Delsarte–Yudin and Cohn–Woo three-point bounds for 16 particles on the sphere S⁸ with the Coulomb repulsion 1/r

N = 16 classical particles lie on the unit sphere in ℝ⁹, and r is the chord between two. The energy E sums 1/r over all 120 pairs, and E₀ is its minimum.

Bounds are rounded outwards (lower ones down, upper ones up). The percentages that pairs and triples leave or close come from the printed bounds.

With t = x·y = 1 − r²/2, a pair has f(t) = 1/(2 − 2t)^(1/2). The zonal polynomials of S⁸ are P₁ = t, P₂ = (9t² − 1)/8, P₃ = (11t³ − 3t)/8, P₄ = (143t⁴ − 66t² + 3)/80, … By the addition theorem, each structure factor S_k = 1 + (1/8) Σ_pairs P_k(t) is a sum of squares. For h = Σ c_k P_k,
E = 128 c₀ − 8 h(1) + Σ_pairs (f − h) + 8 Σ_(k≥1) c_k S_k,
so E₀ ≥ 128 c₀ − 8 h(1) if h ≤ f and c₁, c₂, … ≥ 0.

Where should h touch f? The uniform moments are ⟨t^j⟩ = 0, 1/9, 0, … If S₁ to S_m vanished, a particle's 15 partners would have Σ t^j = 16⟨t^j⟩ − 1 = −1, 7/9, −1, … up to j = m. Rule m, the Gauss or Radau quadrature for these sums, puts w partners at each root t of a polynomial. As f's derivatives are nonnegative, its Hermite interpolant there is an h ≤ f. Each has c_k ≥ 0, and proves E₀ ≥ 8 Σ w f. The last column is the rule's own 1 + Σ w P_(m+1)(t), which no real configuration can make negative. All entries are calculated from the unrounded t and w.
m | polynomial | t (w) | f(t) | lower bound | S_(m+1)
1 | 15t + 1 | −1/15 (15) | 0.6847 | 82.158 | −0.80
2 | (t + 1)(63t + 1) | −1 (0.77), −0.016 (14.23) | 0.5000, 0.7016 | 82.9389 | 0.31
At m = 3, 27t² + 36t + 1 has a root outside (−1, 1). Rule 2 has S₄ = 2.3, S₅ = 0.18, S₆ = 1.6, S₇ = 0.25, S₈ = 1.9, and nothing negative up to k = 14, so by duality those degrees add nothing.

For an explicit h of degree 2, round the nodes to −1, 0, 0 (doubled where h is tangent). Calculated unrounded and shown to 5 decimals, f's divided differences are
order 0: 0.5, 0.70711, 0.70711
order 1: 0.20711, 0.35355
order 2: 0.14645
h = 0.5 + 0.20711(t + 1) + 0.14645(t + 1)t
= 0.70711 + 0.35355t + 0.14645t²
= 0.72338 + 0.35355 P₁ + 0.13017 P₂.
Here f − h = (t + 1)t² f⁽³⁾(ξ)/6 ≥ 0, h(1) = 1.2071 and E₀ ≥ 82.93.

Could real particles follow rule 2? Call its shells A, B. The polynomials ℓ_a = Σ ℓ_ak P_k that are 1 on shell a and 0 on the others are −0.0161 − 1.0161 P₁, 1.0161 + 1.0161 P₁. Sums of their products would be uniform averages, so a pair in shell c, at t, would carry 16 Σ ℓ_ak ℓ_bk P_k(t)/n_k − ℓ_a(1)δ_bc − ℓ_b(1)δ_ac triangles with the other sides a and b, where n_k = 1, 9 counts harmonics. The table uses the unrounded t and ℓ.
ab on c | Gram determinant | count
AA on A | −4 | 0.233
AB on A | −1.032 | −0.459
BB on A | −0.001 | 14.685
AA on B | −1.032 | −0.025
AB on B | −0.001 | 0.799
BB on B | 0.999 | 12.427
The count is negative for AB on A and AA on B. The count is positive, although a negative determinant forbids the triangle, for AA on A, BB on A and AB on B.

For three distinct particles x, y, z let u = x·y, v = x·z, p = y·z − uv and q = (1 − u²)(1 − v²). The zonal polynomials of the azimuths about x become Q₀ = 1, Q₁ = p, Q₂ = (8p² − q)/7, Q₃ = (10p³ − 3pq)/7, Q₄ = (40p⁴ − 20p²q + q²)/21, Q₅ = (56p⁵ − 40p³q + 5pq²)/21, … Averaged over triples, M_k[i, j] = 14⟨u^i v^j Q_k⟩ + ⟨u^(i+j) (1 − u²)^k⟩ is positive semidefinite, by the same addition theorem, and the Gram determinant requires q ≥ p². A semidefinite program adds this up to total degree D, and interval arithmetic verifies its bound.
D | moments | nearest shells t (w) with w > 0.06, uncertified | lower bound | seconds
4 | 10 | −1 (0.8), −0.09 (2), −0.004 (12.3) | 82.9608 | 0.08
6 | 22 | −0.96 (0.9), −0.07 (2.7), 0 (11.4) | 82.9837 | 0.3
8 | 40 | −1 (0.4), −0.97 (0.3), −0.4 (0.6), −0.003 (13.6) | 83.0077 | 0.5
10 | 66 | −1 (0.7), −0.33 (0.9), 0 (13.4) | 83.0082 | 1.5
12 | 101 | −1 (0.7), −0.33 (0.9), 0 (13.4) | no gain | 1.5
14 | 146 | −1 (0.7), −0.33 (0.9), 0 (13.4) | no gain | 2.2

The best of 1000 numerical descents has, numerically, 2 kinds of site (10 + 6). Its pairs lie at t = −1 (×5), −1/2 (×6), 0 (×109), where f = 0.5000, 0.5774, 0.7071. Its verified energy gives 83.0082 ≤ E₀ ≤ 83.0388. Random positions average 89.510, so the correlation energy (the amount that the upper bound saves) is 6.471. Pairs alone leave 1.5% of the correlation energy. Triples close 21.9% of that at D = 4, 44.8% at D = 6, 68.9% at D = 8, 69.4% at D = 10, 69.4% at D = 12 and 69.4% at D = 14, leaving 0.47%.

At D = 6 the gain over pairs (uncertified) falls to 14% without M₁ and 22% without M₂. It stays above 95% without any one of q ≥ p², M₀ and M₃. At D = 12, S₁ to S₄ are 0, 0.023, 0.37, 2.2 in the relaxed optimum (where 0 means under 10⁻⁴) and 0, 0.039, 0.39, 2.1 in the trial. On the trial, the certificate's slack comes from M₂ (88%), pairs off the contacts (7%) and smaller terms (5%). No pair's slack can exceed the gap, so interval bounds on it show that a ground state has every r ≥ 0.67.